Raising a lower bound with T1 and T2 operators, a few at a time: 4 electrons in 4 orbitals of VCl₅ with its V–Cl2, V–Cl3, V–Cl4, V–Cl5 and V–Cl6 bonds stretched to 4.70 Å

VCl₅, square pyramidal at the metal, with its V–Cl2, V–Cl3, V–Cl4, V–Cl5 and V–Cl6 bonds stretched from 2.23 to 4.70 Å. We keep 4 electrons in 4 localized RHF/def2-SVP orbitals, and freeze the other 104. Filled in the mean field: 1 = p(Cl3) − p(Cl4), 2 = p(Cl5) − p(Cl6). Empty: 3 = pz(Cl2) + p(Cl3) + p(Cl4), 4 = pz(Cl2) + p(Cl5) + p(Cl6).

Let a_p and b_p remove an up and a down electron from orbital p, and E_pq = a_p†a_q + b_p†b_q. Then H = Σ h_pq E_pq + ½ Σ (pq|rs) (E_pq E_rs − δ_qr E_ps) is defined by these rounded integrals, with h_pq = h_qp and (pq|rs) = (qp|rs) = (rs|pq). Any others are set to zero. That can drop small repulsion integrals. With that and the rounding, this H is only a model of the active space. Energies are in millihartree.
h11 = −778, h22 = −778, h33 = −730, h44 = −730, h34 = 44
(11|11) = 289, (11|22) = 81, (11|33) = 244, (11|44) = 82, (22|22) = 289, (22|33) = 82, (22|44) = 244, (33|33) = 227, (33|44) = 102, (44|44) = 227
(13|13) = 183, (14|14) = 3, (23|23) = 3, (24|24) = 183, (34|34) = 24
(11|34) = −24, (22|34) = −24
(13|14) = −24, (23|24) = −24

E₀ is the lowest energy of this finite-basis H for 4 electrons with total spin 0. ⟨H⟩ is linear in the moments γ_pq = ⟨E_pq⟩ and Γ(pq|rs) = ⟨E_pq E_rs⟩ − δ_qr γ_ps, the spin-free one- and two-electron reduced density matrices (RDMs). As H is real, we can take the state to be real, with γ_pq = γ_qp and Γ(pq|rs) = Γ(rs|pq) = Γ(qp|sr). Minimizing ⟨H⟩ over all values of the moments that meet a chosen set of necessary conditions is a semidefinite program, and gives a lower bound (the variational 2-RDM method, or bootstrap).

Our operators are the excitations E_pq, the triplet excitations M_pq = √6 b_p†a_q, the singlet pairs S_pq = b_q a_p + b_p a_q, the triplet pairs T_pq = √6 a_q a_p, the hole pairs S† and T†, and c_p = √2 a_p and c†. The square roots only clear fractions. Averaging a state over all directions of its spin leaves γ and Γ unchanged, so we always do so, for trial states too. Then γ and Γ determine the averages of our operators' products, through ⟨a_p†a_q⟩ = γ_pq/2, ⟨a_p†b_r†b_s a_q⟩ = [2Γ(pq|rs) + Γ(ps|rq)]/6 and ⟨a_p†a_r†a_s a_q⟩ = [Γ(pq|rs) − Γ(ps|rq)]/6, and the same with a and b exchanged.

The N-representability conditions that we impose are:
- Sum rules, two for the number of electrons and one for the total spin: Σ γ_pp = 4, Σ_r Γ(pq|rr) = 3γ_pq and Σ_r Γ(pr|rq) = 0.
- The square O†O has ⟨O†O⟩ ≥ 0 for every real combination O of the operators in a chosen basis, so that their moment matrix ⟨A†B⟩ is positive semidefinite. It has a block for each type of operator, and the constant 1 counts as type E. Complete blocks give the P (S, T), Q (S†, T†) and G (E, M) conditions.

For a cubic operator O, the three-body terms cancel in the anticommutator {O†, O} = O†O + OO†, which we take as its square. So ⟨{O†, O}⟩ ≥ 0 is one more condition on the same moments (Erdahl). Cubic operators in the basis get blocks of their own, with entries ⟨{A†, B}⟩. The blocks Ec and Ma hold the products E_pq c_r (spin 1/2) and M_pq a_r (spin 3/2), and if complete they give the T2 condition. Sc and Ta hold S_pq c_r (spin 1/2) and T_pq a_r (spin 3/2), and give T1. Not all are independent, as S_pq c_r + S_qr c_p + S_rp c_q = 0. As in the T2′ condition, block Ec can also take linear operators L′ and L″, through ⟨(O + L′)†(O + L′) + (O + L″)(O + L″)†⟩ ≥ 0.

This H is small enough to diagonalize, so we do that first. To make a trial state, we take the main kets of the exact lowest state, and optimize and round their amplitudes. This trial state, which we don't normalize, gives an upper bound. In its kets, pq creates the singlet pair a_p†b_q† + a_q†b_p†, and pp creates a_p†b_p†.
ψ = 20|11 22⟩ − 18|11 44⟩ − 18|22 33⟩ + 15|33 44⟩ + |11 34⟩ + |22 34⟩
Its energy is U ≈ −2539.338, and its correlation energy, counted from its first ket, is 329. The orbitals hold 1.14, 1.14, 0.86 and 0.86 electrons. By the gap we mean U minus the lower bound, and by a gain or loss a rise or fall of the lower bound. We also use E₀ to judge our progress and decide when to stop.

We start with every linear and quadratic operator in the basis. The bound is then −2569.3.

At each step we look for single operators or small groups that would rule out the current minimizer, and shortlist them, mainly by cheap estimates that use ψ. We try each candidate by solving again, and keep the one that raises the bound most per operator. Those that we show or work through are picked afterwards: the winner, and a sample that favours large gains and violations. Choices are made before rounding, and ties or very near ties are broken arbitrarily. Gains, losses and computed bounds follow from the rounded gaps, so a very small gain or loss shows as zero. Moments, matrix entries, weights and other diagnostics are each rounded from unrounded values, so they can disagree in the last digits, or show as zero when small. Numbers are computed in floating point unless they are called proved. Proved bounds are rounded outwards, and the windows between them come from the printed numbers, as do percentages. By the minimizer we mean the optimal moments, taken near their analytic centre if they aren't unique.

The dual solution is a certificate: it writes ⟨H⟩ as the bound plus nonnegative terms, such as weighted squares. A term's slack is its value in ψ, so the slacks add up to the gap and show where the bound, or ψ, falls short. In a tight certificate, an operator's square can therefore have a large weight only if the operator nearly annihilates ψ. A certificate's split into squares isn't unique, so squares that we quote in different places can come from different splits.

Step 1. The gap is 30.0. We try 22 candidates, and show 9.
Terms with most slack, taking at most one from each block: the square of M14 + 0.94 M41 + 0.18 M13 + 0.17 M31 + … with weight 2.6 has 8; the square of E22 + 0.8 E44 − 0.2 E11 − 1.61 with weight 59 has 5; the square of S11† − S22† + 0.68 S33† − 0.68 S44† with weight 17 has 2.7.
(a) The minimizer has Γ(14|41) = 0.11 (−0.51 in ψ; coefficient 3 in ⟨H⟩, counting every term with this moment) and Γ(24|42) = −0.45 (0.00 in ψ; coefficient 183 in ⟨H⟩). For A = M41a4, B = M41a3, C = M21a2 and D = M13a4,
⟨{A†, A}⟩ = 3γ44 − Γ(11|44) − 2Γ(14|41) − 3Γ(44|44) = −0.30
⟨{A†, B}⟩ = Γ(11|34) − Γ(13|41) − 3Γ(34|44) = 0.35, ⟨{B†, B}⟩ = 3γ44 + Γ(11|33) − 2Γ(11|44) − Γ(13|31) − Γ(14|41) − 2Γ(33|44) − Γ(34|43) = 0.45
⟨{A†, C}⟩ = −Γ(22|44) − 2Γ(24|42) = 0.40, ⟨{B†, C}⟩ = −Γ(22|34) − 2Γ(23|42) = −0.35, ⟨{C†, C}⟩ = 3γ22 − Γ(11|22) − 2Γ(12|21) − 3Γ(22|22) = 0.92
⟨{A†, D}⟩ = −3Γ(13|14) = −0.38, ⟨{B†, D}⟩ = 3Γ(14|14) = 0.54, ⟨{C†, D}⟩ = 0, ⟨{D†, D}⟩ = 3γ11 − 2Γ(11|33) − 2Γ(11|44) − Γ(13|31) − Γ(14|41) + Γ(33|44) − Γ(34|43) = 1.21
So O = A − 0.5B − 0.4C + 0.3D has ⟨{O†, O}⟩ = −1.1, against 0.26 in ψ.
Adding M13a4, M21a2, M41a3 and M41a4 gains 16.6.
(b) The minimizer has Γ(14|41) = 0.11 (−0.51 in ψ; coefficient 3 in ⟨H⟩). For A = M41a4, B = M41a3 and C = M13a4,
⟨{A†, A}⟩ = 3γ44 − Γ(11|44) − 2Γ(14|41) − 3Γ(44|44) = −0.30
⟨{A†, B}⟩ = Γ(11|34) − Γ(13|41) − 3Γ(34|44) = 0.35, ⟨{B†, B}⟩ = 3γ44 + Γ(11|33) − 2Γ(11|44) − Γ(13|31) − Γ(14|41) − 2Γ(33|44) − Γ(34|43) = 0.45
⟨{A†, C}⟩ = −3Γ(13|14) = −0.38, ⟨{B†, C}⟩ = 3Γ(14|14) = 0.54, ⟨{C†, C}⟩ = 3γ11 − 2Γ(11|33) − 2Γ(11|44) − Γ(13|31) − Γ(14|41) + Γ(33|44) − Γ(34|43) = 1.21
So O = A − 0.5B + 0.4C has ⟨{O†, O}⟩ = −0.86, against 0.46 in ψ.
Adding M13a4, M41a3 and M41a4 gains 8.2, and separately they gain 0.0, 0.0 and 2.4.
Gains from other candidates: M11a2 and M42a4 → 5.2; M32a3 → 2.4; M41a4 → 2.4; S11c2, S24c3, S34c2 and S44c2 → 16.6; S11c3 → 2.0; S22c4 → 2.0; S23c4 and S24c3 → 5.2.
We keep M13a4, M21a2, M41a3 and M41a4.

Step 2. The gap is 13.39. We try 22 candidates, and show 8.
(a) The minimizer has Γ(13|41) = 0.17 (0.03 in ψ; coefficient −48 in ⟨H⟩) and Γ(33|33) = 0.72 (0.86 in ψ). For A = S13c4 and B = S33c1,
⟨{A†, A}⟩ = 4 − 2γ11 − 2γ33 − 2γ44 + 2Γ(11|33) + Γ(11|44) + 2Γ(13|31) + Γ(33|44) = −0.05
⟨{A†, B}⟩ = 2γ34 + 2Γ(13|41) − 2Γ(33|34) = 0.24, ⟨{B†, B}⟩ = 8 − 4γ11 − 8γ33 + 4Γ(11|33) + 4Γ(33|33) = 0.04
So O = A − 0.8B has ⟨{O†, O}⟩ = −0.41, against 0.003 in ψ.
Adding S13c4 and S33c1 gains 5.37, and separately they gain 0.51 and 0.00.
(b) The minimizer has Γ(22|22) = 0.76 (1.14 in ψ) and Γ(23|23) = 0.24 (0.00 in ψ; coefficient 3 in ⟨H⟩). For A = S22c4 and B = S33c4,
⟨{A†, A}⟩ = 8 − 8γ22 − 4γ44 + 4Γ(22|22) + 4Γ(22|44) = −0.31
⟨{A†, B}⟩ = 4Γ(23|23) = 0.98, ⟨{B†, B}⟩ = 8 − 8γ33 − 4γ44 + 4Γ(33|33) + 4Γ(33|44) = 1.92
So O = A − 0.4B has ⟨{O†, O}⟩ = −0.79, against 0.64 in ψ.
Adding S22c4 and S33c4 gains 2.25, and separately they gain 1.70 and 0.00.
(c) The minimizer has Γ(23|23) = 0.24 (0.00 in ψ; coefficient 3 in ⟨H⟩) and Γ(12|21) = −0.14 (−0.63 in ψ; coefficient 0 in ⟨H⟩). For A = M21a3, B = M31a2 and C = M12a3,
⟨{A†, A}⟩ = 3γ22 − 2Γ(11|22) + Γ(11|33) − Γ(12|21) − Γ(13|31) − 2Γ(22|33) − Γ(23|32) = −0.23
⟨{A†, B}⟩ = −3Γ(23|23) = −0.73, ⟨{B†, B}⟩ = 3γ33 + Γ(11|22) − 2Γ(11|33) − Γ(12|21) − Γ(13|31) − 2Γ(22|33) − Γ(23|32) = 1.44
⟨{A†, C}⟩ = −3Γ(12|12) = 0.55, ⟨{B†, C}⟩ = 3Γ(13|13) = −2.43, ⟨{C†, C}⟩ = 3γ11 − 2Γ(11|22) − 2Γ(11|33) − Γ(12|21) − Γ(13|31) + Γ(22|33) − Γ(23|32) = 3.20
So O = A + 0.8B + 0.3C has ⟨{O†, O}⟩ = −1.0, against 0.74 in ψ.
Adding M12a3, M21a3 and M31a2 gains 3.49, and separately they gain 0.00, 1.70 and 0.00.
Gains from other candidates: E21c1, E23c3 and E33c2 → 2.70; M21a3 and M31a2 → 2.25; M21a3, M31a2 and M41a2 → 4.30; M43a4 → 0.14; S22c4 → 1.70.
We keep S13c4 and S33c1.

Step 3. The gap is 8.02. We try 22 candidates, and show 6.
Slack in each block or other part of the certificate, leaving out any that rounds to zero: M 4.6, S 0.7, S† 1.8, Ma 0.6, Sc 0.3.
(a) The minimizer has Γ(33|44) = 0.04 (0.71 in ψ), γ22 = 1.10, γ33 = 0.88, γ44 = 0.89, Γ(22|22) = 1.10, Γ(22|33) = 1.71, Γ(24|24) = −0.98 and Γ(44|44) = 0.89. For O = S44c3 + 0.5 S22c3,
⟨{O†, O}⟩ = [8 − 4γ33 − 8γ44 + 4Γ(33|44) + 4Γ(44|44)] + 0.25[8 − 8γ22 − 4γ33 + 4Γ(22|22) + 4Γ(22|33)] + 4Γ(24|24) = 1.08 + 1.73 − 3.92 = −1.11, against 1.0 in ψ.
Adding S22c3 and S44c3 gains 2.77, though neither helps alone.
(b) The minimizer has Γ(11|22) = 0.50 (1.25 in ψ), γ11 = 1.12, Γ(13|13) = −0.98 and Γ(13|31) = −0.01. For O = E31c2 + 0.5 E13c2,
⟨{O†, O}⟩ = [2γ33 + Γ(11|22) + 2Γ(13|31) − Γ(22|33)] + 0.25[2γ11 − Γ(11|22) + 2Γ(13|31) + Γ(22|33)] + 2Γ(13|13) = 0.53 + 0.86 − 1.96 = −0.57, against 0.49 in ψ.
Adding E13c2 and E31c2 gains 2.27, though neither helps alone.
(c) The minimizer has Γ(11|44) = 1.75 (1.02 in ψ), Γ(34|43) = −0.01 (−0.35 in ψ; coefficient 24 in ⟨H⟩), Γ(11|33) = 0.01 and Γ(14|41) = −0.87. For O = M13a4 − 0.5 M31a4,
⟨{O†, O}⟩ = [3γ11 − 2Γ(11|33) − 2Γ(11|44) − Γ(13|31) − Γ(14|41) + Γ(33|44) − Γ(34|43)] + 0.25[3γ33 − 2Γ(11|33) + Γ(11|44) − Γ(13|31) − Γ(14|41) − 2Γ(33|44) − Γ(34|43)] + 3Γ(13|13) = 0.77 + 1.30 − 2.94 = −0.87, against 0.74 in ψ.
Adding M31a4 gains 4.10.
Gains from other candidates: E24c3 and E42c3 → 2.77; E32c2 and E34c4 → 2.71; E41c1 and E43c3 → 2.22.
We keep M31a4. To see why M13a4 and M31a4 go together, note that (M13a4)†|11 22⟩ = −(M31a4)†|22 33⟩. These kets have amplitudes 20 and −18 in ψ, so they cancel in the adjoint of M13a4 − 1.1 M31a4. Its square averages to 0.11 in ψ, against 2.9 for M13a4 alone. The new certificate has M31a4 in the square of M13a4 − 0.84 M31a4 + 0.68 M41a4 − 0.55 M21a2 + …, with weight 7.1, and its cross terms with M31a4 supply 36 of the coefficient 183 of Γ(13|13) in ⟨H⟩.

In tables, O combines the new operators, and perhaps some already in the basis, so that its square has a negative average at the minimizer.

Step 4. The gap is 3.92. We try 22 candidates, and show 8.
Terms with most slack: the square of M41a4 − 0.96 M41a3 − 0.54 M21a2 + 0.52 M13a4 + … with weight 13 has 2.1; the square of S22† + 0.86 S44† − 0.24 S34† − 0.06 S11† + … with weight 52 has 0.8.
The minimizer has Γ(23|23) = 0.181 (0.00 in ψ; coefficient 3 in ⟨H⟩), Γ(33|33) = 0.778 (0.86 in ψ), γ11 = 1.172 (1.137 in ψ), γ22 = 1.09, γ33 = 0.834, Γ(11|22) = 1.03, Γ(11|33) = 0.068 and Γ(22|22) = 1.01. For O = S33c1 − 0.3 S22c1,
⟨{O†, O}⟩ = [8 − 4γ11 − 8γ33 + 4Γ(11|33) + 4Γ(33|33)] + 0.09[8 − 4γ11 − 8γ22 + 4Γ(11|22) + 4Γ(22|22)] − 2.4Γ(23|23) = 0.024 + 0.248 − 0.434 = −0.162, against 0.35 in ψ.
Adding S22c1 gains 0.57.
Other candidates:
add | O | ⟨{O†, O}⟩ | in ψ | gain
E21c1, E23c3 | E23c3 + 0.8 E21c1 | −0.040 | 0.054 | 0.34
E21c1, E23c3, E33c2 | E23c3 + 0.8 E21c1 + 0.1 E33c2 | −0.080 | 0.088 | 0.50
E32c2, E34c4 | E32c2 + 0.7 E34c4 | −0.039 | 0.10 | 0.19
M21a3 | M21a3 | −0.087 | 0.0094 | 0.37
S14c3 | S13c4 − 0.6 S14c3 | −0.038 | 0.0005 | 0.16
S22c4 | S22c4 | −0.12 | 0.013 | 0.37
S22c4, S33c4 | S22c4 − 0.2 S33c4 | −0.30 | 0.17 | 0.61
We keep S22c1, which takes three electrons from p(Cl3) − p(Cl4) and p(Cl5) − p(Cl6). The new certificate has S22c1 in the square of S13c4 − 0.28 S33c1 + 0.04 S22c1, with weight 64, and its cross terms with S22c1 supply −9.3 of the coefficient −48 of Γ(23|24) in ⟨H⟩.

Step 5. The gap is 3.35. We try 22 candidates, and show 7.
(a) The minimizer has Γ(11|44) = 1.23 (1.02 in ψ). For A = M12a4 and B = M41a2,
⟨{A†, A}⟩ = 3γ11 − 2Γ(11|22) − 2Γ(11|44) − Γ(12|21) − Γ(14|41) + Γ(22|44) − Γ(24|42) = −0.011
⟨{A†, B}⟩ = 3Γ(14|14) = 0.26, ⟨{B†, B}⟩ = 3γ44 + Γ(11|22) − 2Γ(11|44) − Γ(12|21) − Γ(14|41) − 2Γ(22|44) − Γ(24|42) = 2.35
So O = A − 0.1B has ⟨{O†, O}⟩ = −0.040, against 0.039 in ψ.
Adding M12a4 and M41a2 gains 0.25, and separately they gain 0.06 and 0.00.
(b) The minimizer has Γ(11|22) = 1.11 (1.25 in ψ) and Γ(33|44) = 0.48 (0.71 in ψ). For A = S13c4, B = S22c1 and C = S44c1,
⟨{A†, A}⟩ = 4 − 2γ11 − 2γ33 − 2γ44 + 2Γ(11|33) + Γ(11|44) + 2Γ(13|31) + Γ(33|44) = 0.00
⟨{A†, B}⟩ = −2Γ(23|24) = −0.03, ⟨{B†, B}⟩ = 8 − 4γ11 − 8γ22 + 4Γ(11|22) + 4Γ(22|22) = 3.12
⟨{A†, C}⟩ = 2γ34 − 2Γ(11|34) − 2Γ(13|41) − 2Γ(34|44) = −0.07, ⟨{B†, C}⟩ = 4Γ(24|24) = −3.87, ⟨{C†, C}⟩ = 8 − 4γ11 − 8γ44 + 4Γ(11|44) + 4Γ(44|44) = 4.79
So O = A + 0.8B + 0.7C has ⟨{O†, O}⟩ = −0.14, against 0.053 in ψ.
Adding S44c1 gains 1.78.
Gains from other candidates: M21a3 → 0.11; M21a3, M21a4 and M41a2 → 1.80; S11c3, S22c3 and S44c3 → 0.85; S11c3 and S44c3 → 0.25; S22c4 and S33c4 → 0.22.
We keep S44c1. The new certificate has S44c1 in the square of S13c4 + 0.21 S22c1 + 0.18 S44c1 − 0.07 S33c1, with weight 84, and its cross terms with S44c1 supply 61 of the coefficient 88 of γ34 in ⟨H⟩.

Step 6. The gap is 1.569. We try 22 candidates, and show 7.
Terms with most slack: the square of M41a3 − 0.73 M41a4 + 0.71 M21a2 − 0.45 M13a4 + … with weight 11 has 0.65; the square of S13c4 − 0.6 S33c1 + 0.34 S22c1 + 0.25 S44c1 with weight 17 has 0.56; the square of S33 + 0.99 S44 + 0.85 S11 + 0.84 S22 + … with weight 22 has 0.19.
(a) The minimizer has Γ(11|11) = 1.112 (1.137 in ψ). For A = S11c3,
⟨{A†, A}⟩ = 8 − 8γ11 − 4γ33 + 4Γ(11|11) + 4Γ(11|33) = −0.029
So O = A has ⟨{O†, O}⟩ = −0.029, against 0.013 in ψ.
Adding S11c3 gains 0.152.
(b) The minimizer has Γ(22|22) = 1.114 (1.137 in ψ) and Γ(23|23) = 0.10 (0.00 in ψ; coefficient 3 in ⟨H⟩). For A = S22c4 and B = S33c4,
⟨{A†, A}⟩ = 8 − 8γ22 − 4γ44 + 4Γ(22|22) + 4Γ(22|44) = −0.027
⟨{A†, B}⟩ = 4Γ(23|23) = 0.38, ⟨{B†, B}⟩ = 8 − 8γ33 − 4γ44 + 4Γ(33|33) + 4Γ(33|44) = 3.51
So O = A − 0.1B has ⟨{O†, O}⟩ = −0.068, against 0.052 in ψ.
Adding S22c4 and S33c4 gains 0.310, and separately they gain 0.130 and 0.000.
Gains from other candidates: E21c3 and E23c1 → 0.036; M12a3, M21a3 and M31a2 → 0.478; M12a4 and M41a2 → 0.333; S11c3 and S44c3 → 0.333; S22c4 → 0.130.
We keep M12a4 and M41a2. The new certificate has M41a2 in the square of M12a4 − 0.05 M41a2, with weight 18.

With 11 operators added, the bound is −2540.574 and the gap is 1.236. We stop here, because little is left to gain in this way.

Gains from completing one block: Ec → 0.778; Ma → 0.591; Sc → 0.591; Ta → 0.000.
Completing every cubic block would leave a gap of 0.262.

To see which of the first 5 choices still matter, we take each out of the final basis in turn:
operators | gain when added | loss if removed now
M13a4, M21a2, M41a3, M41a4 | 16.6 | 14.67
S13c4, S33c1 | 5.37 | 8.80
M31a4 | 4.10 | 1.97
S22c1 | 0.57 | 1.95
S44c1 | 1.78 | 1.86

The sum-of-squares certificate for the conditions that we chose, rounded to rational numbers and verified in exact arithmetic, proves E₀ ≥ −2540.574. These are some of its main squares:
weight | operator | slack
26 | S33 + 0.98 S44 + 0.84 S11 + 0.83 S22 + … | 0.29
19 | S22† − 0.98 S11† + 0.86 S44† − 0.84 S33† + … | 0.10
89 | S13c4 + 0.22 S22c1 + 0.2 S44c1 + … | 0.07
32 | M41a4 − 0.89 M21a2 + 0.42 M13a4 − 0.38 M31a4 + … | 0.08
17 | S33c1 − 0.18 S22c1 − 0.12 S44c1 | 0.23
10 | M41a3 − 0.29 M13a4 + 0.22 M31a4 + 0.07 M21a2 | 0.16
Note that S33|22 33⟩ = S11|11 22⟩. These kets have amplitudes −18 and 20 in ψ, so they cancel in S33 + 0.9 S11. Its square averages to 0.010 in ψ, against 1.7 for S33 alone.
Note that S22†|11 44⟩ = S44†|11 22⟩. These kets have amplitudes −18 and 20 in ψ, so they cancel in S22† + 0.9 S44†. Its square averages to 0.011 in ψ, against 1.7 for S22† alone.

With the trial state, we have proved −2540.574 ≤ E₀ ≤ −2539.337, a window of 1.237, or 0.38% of ψ's correlation energy. Our earlier diagonalization gave E₀ ≈ −2539.599, so the lower bound is off by 0.975 and the upper by 0.262.